From DQ towards DQG, one inequality at a time: CH₃CHS, (8e, 7o)

The model geometry is Cs, with these bond lengths in Å: C1–S 1.62; C1–C2 1.49; C1–H1 1.10; C2–H2 1.09; C2–H3, C2–H4 1.10. Angles: S–C1–C2 126°, H2–C2–C1 112°, H3–C2–C1 110°, H1–C1–C2 115°. Dihedrals: H3–C2–C1–S −122°, H2–C2–C1–S 0°, H1–C1–C2–H2 180°. H is the Coulomb Hamiltonian of 8 electrons in the 7 natural orbitals of a ¹A′ CASSCF/cc-pVDZ solution, with 12 inner orbitals (11 a′, 1 a″) kept full. This finite model is defined by its integrals in double precision, and its lower bounds say nothing about the continuum.

Orbitals (Cs labels; main atomic weights):
1 (a′): nonbonding; S 3s 39%, S 3p 36%
2 (a′): σ(C2–H3, C2–H4); H3/H4 1s 44%, C2 2p 35%
3 (a″): σ(C2–H3, C2–H4); C2 2p 55%, H3/H4 1s 42%
4 (a″): π(C1–S); S 3p 59%, C1 2p 39%
5 (a″): π*(C1–S); C1 2p 56%, S 3p 41%
6 (a′): σ*(C2–H3, C2–H4); H3/H4 1s 52%, C2 2s 24%
7 (a″): σ*(C2–H3, C2–H4); H3/H4 1s 53%, C2 2p 41%

The determinant Φ with occupations |2222000⟩ lies at −475.5745 hartree. E is H's lowest singlet eigenvalue, in millihartree (mEh) from there, and −E will be called the correlation energy. Starting from the DQ lower bound, how much does each short violated inequality of type G buy?

Energy bounds are rounded outwards (lower ones down, upper ones up). The gaps and percentages that follow come from the printed numbers.

⟨H⟩ is linear in the one- and two-electron density matrices (the moments), so its minimum under conditions that every state obeys is a lower bound, here certified in interval arithmetic. The minimizing moments are called the optimum. With annihilators a, occupations n = a†a and their total N, ⟨B†B⟩ ≥ 0 for any linear combination B of monomials aa (D), a†a† (Q) or a†a (G). The moments are spin-invariant, and obey the sum rules ⟨X(N − 8)⟩ = ⟨XS_z⟩ = 0 for X = 1 or a†a.

Full CI (254 ¹A′ functions) gives a state Ψ with the leading weights |2222000⟩ 0.931, |2220200⟩ 0.048, |2112011⟩ 0.0073, |2202002⟩ 0.0042, |2022020⟩ 0.0038, |0222200⟩ 0.0019 and occupations 1.996, 1.982, 1.980, 1.901, 0.103, 0.019, 0.019. Ψ proves E ≤ −65.23 and is numerically exact, so a lower bound's gap to that is its own slack. DQ gives E ≥ −133.0, a gap of 104% of the correlation energy, and DQG gives E ≥ −67.44 (3.4%, in 0.2 s). Each step below finds a few monomials that expose a violation in the last optimum, imposes the condition on all their combinations (a small block of its matrix), and minimizes again. Progress is given as a share of the way from DQ to DQG. Moments are uncertified, and those of the DQ optimum include the occupations 1.995, 1.951, 1.951, 1.920, 0.084, 0.049, 0.049.

Step 1. The optimum violates G on orbitals 3 [σ(C2–H3, C2–H4)], 4 [π(C1–S)], 5 [π*(C1–S)] and 7 [σ*(C2–H3, C2–H4)]. Take B₁ = a†₅↑a₄↑, B₂ = a†₄↓a₅↓ and B₃ = a†₃↑a₇↑.
rounded mean of | Ψ | DQ
B₁†B₁ = n₄↑(1−n₅↑) = n₄↑ − n₄↑n₅↑ | 0.948 | 0.958
B₂†B₂ = (1−n₄↓)n₅↓ = n₅↓ − n₄↓n₅↓ | 0.049 | 0.040
B₃†B₃ = (1−n₃↑)n₇↑ = n₇↑ − n₃↑n₇↑ | 0.007 | 0.024
B₁†B₂ = a†₄↑a₅↑a†₄↓a₅↓ = a†₄↑a†₄↓a₅↓a₅↑ | −0.215 | −0.222
B₁†B₃ = a†₄↑a₅↑a†₃↑a₇↑ = −a†₃↑a†₄↑a₇↑a₅↑ | 0.008 | 0.144
B₂†B₃ = a†₅↓a₄↓a†₃↑a₇↑ = −a†₃↑a†₅↓a₇↑a₄↓ | −0.002 | 0.003
For B = B₁ + 2B₂ − 2B₃, the last column gives ⟨B†B⟩ = 0.958 + 4×0.040 + 4×0.024 − 4×0.222 − 4×0.144 − 8×0.003 = −0.274, against 0.296 in Ψ. Then E ≥ −128.5, up by 4.5, and 6.9% of the way.

Step 2. The optimum violates G on orbitals 2 [σ(C2–H3, C2–H4)], 4 [π(C1–S)], 5 [π*(C1–S)] and 6 [σ*(C2–H3, C2–H4)]. Take B₁ = a†₅↓a₄↓, B₂ = a†₄↑a₅↑ and B₃ = a†₂↑a₆↑.
rounded mean of | Ψ | after step 1
B₁†B₁ = n₄↓(1−n₅↓) = n₄↓ − n₄↓n₅↓ | 0.948 | 0.943
B₂†B₂ = (1−n₄↑)n₅↑ = n₅↑ − n₄↑n₅↑ | 0.049 | 0.053
B₃†B₃ = (1−n₂↑)n₆↑ = n₆↑ − n₂↑n₆↑ | 0.007 | 0.027
B₁†B₂ = a†₄↓a₅↓a†₄↑a₅↑ = a†₄↑a†₄↓a₅↓a₅↑ | −0.215 | −0.201
B₁†B₃ = a†₄↓a₅↓a†₂↑a₆↑ = −a†₂↑a†₄↓a₆↑a₅↓ | 0.002 | 0.159
B₂†B₃ = a†₅↑a₄↑a†₂↑a₆↑ = −a†₂↑a†₅↑a₆↑a₄↑ | −0.001 | 0.005
For B = B₁ + 2B₂ − 2B₃, the last column gives ⟨B†B⟩ = 0.943 + 4×0.053 + 4×0.027 − 4×0.201 − 4×0.159 − 8×0.005 = −0.217, against 0.312 in Ψ. Then E ≥ −127.3, up by 1.2, and 8.7% of the way.

Step 3. The optimum violates G on orbitals 2 [σ(C2–H3, C2–H4)], 4 [π(C1–S)], 5 [π*(C1–S)] and 6 [σ*(C2–H3, C2–H4)]. Take B₁ = a†₅↑a₄↑, B₂ = a†₄↓a₅↓ and B₃ = a†₂↑a₆↑.
rounded mean of | Ψ | after step 2
B₁†B₁ = n₄↑(1−n₅↑) = n₄↑ − n₄↑n₅↑ | 0.948 | 0.943
B₂†B₂ = (1−n₄↓)n₅↓ = n₅↓ − n₄↓n₅↓ | 0.049 | 0.054
B₃†B₃ = (1−n₂↑)n₆↑ = n₆↑ − n₂↑n₆↑ | 0.007 | 0.028
B₁†B₂ = a†₄↑a₅↑a†₄↓a₅↓ = a†₄↑a†₄↓a₅↓a₅↑ | −0.215 | −0.192
B₁†B₃ = a†₄↑a₅↑a†₂↑a₆↑ = −a†₂↑a†₄↑a₆↑a₅↑ | 0.005 | 0.151
B₂†B₃ = a†₅↓a₄↓a†₂↑a₆↑ = −a†₂↑a†₅↓a₆↑a₄↓ | −0.002 | 0.022
For B = B₁ + 2B₂ − 2B₃, the last column gives ⟨B†B⟩ = 0.943 + 4×0.054 + 4×0.028 − 4×0.192 − 4×0.151 − 8×0.022 = −0.277, against 0.308 in Ψ. Then E ≥ −126.1, up by 1.2, and 11% of the way.

Step 4. The optimum violates G on orbitals 2, 3 [σ(C2–H3, C2–H4)] and 6, 7 [σ*(C2–H3, C2–H4)]. Take B₁ = a†₆↑a₂↑, B₂ = a†₆↓a₂↓ and B₃ = a†₃↑a₇↑.
rounded mean of | Ψ | after step 3
B₁†B₁ = n₂↑(1−n₆↑) = n₂↑ − n₂↑n₆↑ | 0.988 | 0.972
B₂†B₂ = n₂↓(1−n₆↓) = n₂↓ − n₂↓n₆↓ | 0.988 | 0.972
B₃†B₃ = (1−n₃↑)n₇↑ = n₇↑ − n₃↑n₇↑ | 0.007 | 0.027
B₁†B₂ = a†₂↑a₆↑a†₆↓a₂↓ = −a†₂↑a†₆↓a₆↑a₂↓ | 0.001 | 0.000
B₁†B₃ = a†₂↑a₆↑a†₃↑a₇↑ = a†₂↑a†₃↑a₇↑a₆↑ | −0.014 | −0.159
B₂†B₃ = a†₂↓a₆↓a†₃↑a₇↑ = a†₂↓a†₃↑a₇↑a₆↓ | −0.049 | −0.156
For B = B₁ + B₂ + 5B₃, the last column gives ⟨B†B⟩ = 0.972 + 0.972 + 25×0.027 + 2×0.000 − 10×0.159 − 10×0.156 = −0.531, against 1.523 in Ψ. Then E ≥ −122.5, up by 3.6, and 16% of the way.

Step 5. The optimum violates G on orbitals 1 [nonbonding], 5 [π*(C1–S)] and 6, 7 [σ*(C2–H3, C2–H4)]. Take B₁ = a†₁↑a₇↑ and B₂ = a†₅↑a₆↑.
rounded mean of | Ψ | after step 4
B₁†B₁ = (1−n₁↑)n₇↑ = n₇↑ − n₁↑n₇↑ | 0.000 | 0.002
B₂†B₂ = (1−n₅↑)n₆↑ = n₆↑ − n₅↑n₆↑ | 0.009 | 0.000
B₁†B₂ = a†₇↑a₁↑a†₅↑a₆↑ = −a†₅↑a†₇↑a₆↑a₁↑ | 0.000 | −0.011
In the last column B₂ has a mean square of about zero, which by Cauchy–Schwarz leaves no room for such a cross term. For B = B₁ + B₂, ⟨B†B⟩ = 0.002 + 0.000 − 2×0.011 = −0.020, against 0.009 in Ψ. Then E ≥ −122.3, up by 0.2, and 16% of the way.

Step 6. The optimum violates G on orbitals 3 [σ(C2–H3, C2–H4)], 4 [π(C1–S)], 5 [π*(C1–S)] and 7 [σ*(C2–H3, C2–H4)]. Take B₁ = a†₇↓a₃↓, B₂ = a†₅↑a₄↑ and B₃ = a†₃↑a₇↑.
rounded mean of | Ψ | after step 5
B₁†B₁ = n₃↓(1−n₇↓) = n₃↓ − n₃↓n₇↓ | 0.988 | 0.969
B₂†B₂ = n₄↑(1−n₅↑) = n₄↑ − n₄↑n₅↑ | 0.948 | 0.940
B₃†B₃ = (1−n₃↑)n₇↑ = n₇↑ − n₃↑n₇↑ | 0.007 | 0.031
B₁†B₂ = a†₃↓a₇↓a†₅↑a₄↑ = −a†₃↓a†₅↑a₇↓a₄↑ | −0.002 | −0.016
B₁†B₃ = a†₃↓a₇↓a†₃↑a₇↑ = a†₃↑a†₃↓a₇↓a₇↑ | −0.067 | −0.158
B₂†B₃ = a†₄↑a₅↑a†₃↑a₇↑ = −a†₃↑a†₄↑a₇↑a₅↑ | 0.008 | 0.146
For B = B₁ − B₂ + 5B₃, the last column gives ⟨B†B⟩ = 0.969 + 0.940 + 25×0.031 + 2×0.016 − 10×0.158 − 10×0.146 = −0.324, against 1.365 in Ψ. Then E ≥ −121.0, up by 1.3, and 18% of the way.

Step 7. The optimum violates G on orbitals 3 [σ(C2–H3, C2–H4)], 4 [π(C1–S)], 5 [π*(C1–S)] and 7 [σ*(C2–H3, C2–H4)]. Take B₁ = a†₅↓a₄↓, B₂ = a†₄↑a₅↑ and B₃ = a†₃↑a₇↑.
rounded mean of | Ψ | after step 6
B₁†B₁ = n₄↓(1−n₅↓) = n₄↓ − n₄↓n₅↓ | 0.948 | 0.932
B₂†B₂ = (1−n₄↑)n₅↑ = n₅↑ − n₄↑n₅↑ | 0.049 | 0.065
B₃†B₃ = (1−n₃↑)n₇↑ = n₇↑ − n₃↑n₇↑ | 0.007 | 0.032
B₁†B₂ = a†₄↓a₅↓a†₄↑a₅↑ = a†₄↑a†₄↓a₅↓a₅↑ | −0.215 | −0.189
B₁†B₃ = a†₄↓a₅↓a†₃↑a₇↑ = −a†₃↑a†₄↓a₇↑a₅↓ | 0.002 | 0.131
B₂†B₃ = a†₅↑a₄↑a†₃↑a₇↑ = −a†₃↑a†₅↑a₇↑a₄↑ | −0.001 | 0.020
For B = B₁ + 3B₂ − 3B₃, the last column gives ⟨B†B⟩ = 0.932 + 9×0.065 + 9×0.032 − 6×0.189 − 6×0.131 − 18×0.020 = −0.475, against 0.168 in Ψ. Then E ≥ −120.3, up by 0.7, and 19% of the way.

Step 8. The optimum violates G on orbitals 5 [π*(C1–S)] and 7 [σ*(C2–H3, C2–H4)]. For B = a†₅↑a₇↓, B†B = (1−n₅↑)n₇↓ = n₇↓ − n₅↑n₇↓ has the mean 0.009 in Ψ, but −0.010 in that optimum. Then E ≥ −120.2, up by 0.1, and 20% of the way.

Step 9. The optimum violates G on orbitals 1 [nonbonding], 5 [π*(C1–S)] and 6, 7 [σ*(C2–H3, C2–H4)]. Take B₁ = a†₁↑a₆↓ and B₂ = a†₅↑a₇↓.
rounded mean of | Ψ | after step 8
B₁†B₁ = (1−n₁↑)n₆↓ = n₆↓ − n₁↑n₆↓ | 0.000 | 0.003
B₂†B₂ = (1−n₅↑)n₇↓ = n₇↓ − n₅↑n₇↓ | 0.009 | 0.000
B₁†B₂ = a†₆↓a₁↑a†₅↑a₇↓ = −a†₅↑a†₆↓a₇↓a₁↑ | 0.000 | −0.009
In the last column B₂ has a mean square of about zero, which by Cauchy–Schwarz leaves no room for such a cross term. For B = B₁ + B₂, ⟨B†B⟩ = 0.003 + 0.000 − 2×0.009 = −0.015, against 0.009 in Ψ. Then E ≥ −120.0, up by 0.2, and 20% of the way.

Step 10. The optimum violates G on orbitals 2, 3 [σ(C2–H3, C2–H4)] and 6, 7 [σ*(C2–H3, C2–H4)]. Take B₁ = a†₆↓a₂↓, B₂ = a†₇↓a₃↓ and B₃ = a†₂↑a₆↑.
rounded mean of | Ψ | after step 9
B₁†B₁ = n₂↓(1−n₆↓) = n₂↓ − n₂↓n₆↓ | 0.988 | 0.973
B₂†B₂ = n₃↓(1−n₇↓) = n₃↓ − n₃↓n₇↓ | 0.988 | 0.969
B₃†B₃ = (1−n₂↑)n₆↑ = n₆↑ − n₂↑n₆↑ | 0.007 | 0.027
B₁†B₂ = a†₂↓a₆↓a†₇↓a₃↓ = −a†₂↓a†₇↓a₆↓a₃↓ | 0.006 | 0.005
B₁†B₃ = a†₂↓a₆↓a†₂↑a₆↑ = a†₂↑a†₂↓a₆↓a₆↑ | −0.063 | −0.149
B₂†B₃ = a†₃↓a₇↓a†₂↑a₆↑ = a†₂↑a†₃↓a₇↓a₆↑ | −0.049 | −0.129
For B = B₁ + B₂ + 6B₃, the last column gives ⟨B†B⟩ = 0.973 + 0.969 + 36×0.027 + 2×0.005 − 12×0.149 − 12×0.129 = −0.412, against 0.896 in Ψ. Then E ≥ −118.8, up by 1.2, and 22% of the way.

Some later steps, taken in the same way:
step | type | the block's lowest eigenvalue | E ≥ | of the way | gap over −E
15 | G | −0.0053 | −117.9 | 23% | 81%
20 | G | −0.0063 | −117.6 | 23% | 80%
30 | G | −0.0022 | −116.1 | 26% | 78%
40 | G | −0.0023 | −115.7 | 26% | 77%

At step 10, withdrawing the block of step 1, 2, 3, 4, 5, 6, 7, 8, 9 or 10 would cost 0.7, 0.8, 1.0, 1.2, 0.4, 2.3, 0.7, under 0.1, 0.1 or 1.2 mEh. After step 40, the whole matrix still has an eigenvalue of −0.27 in G.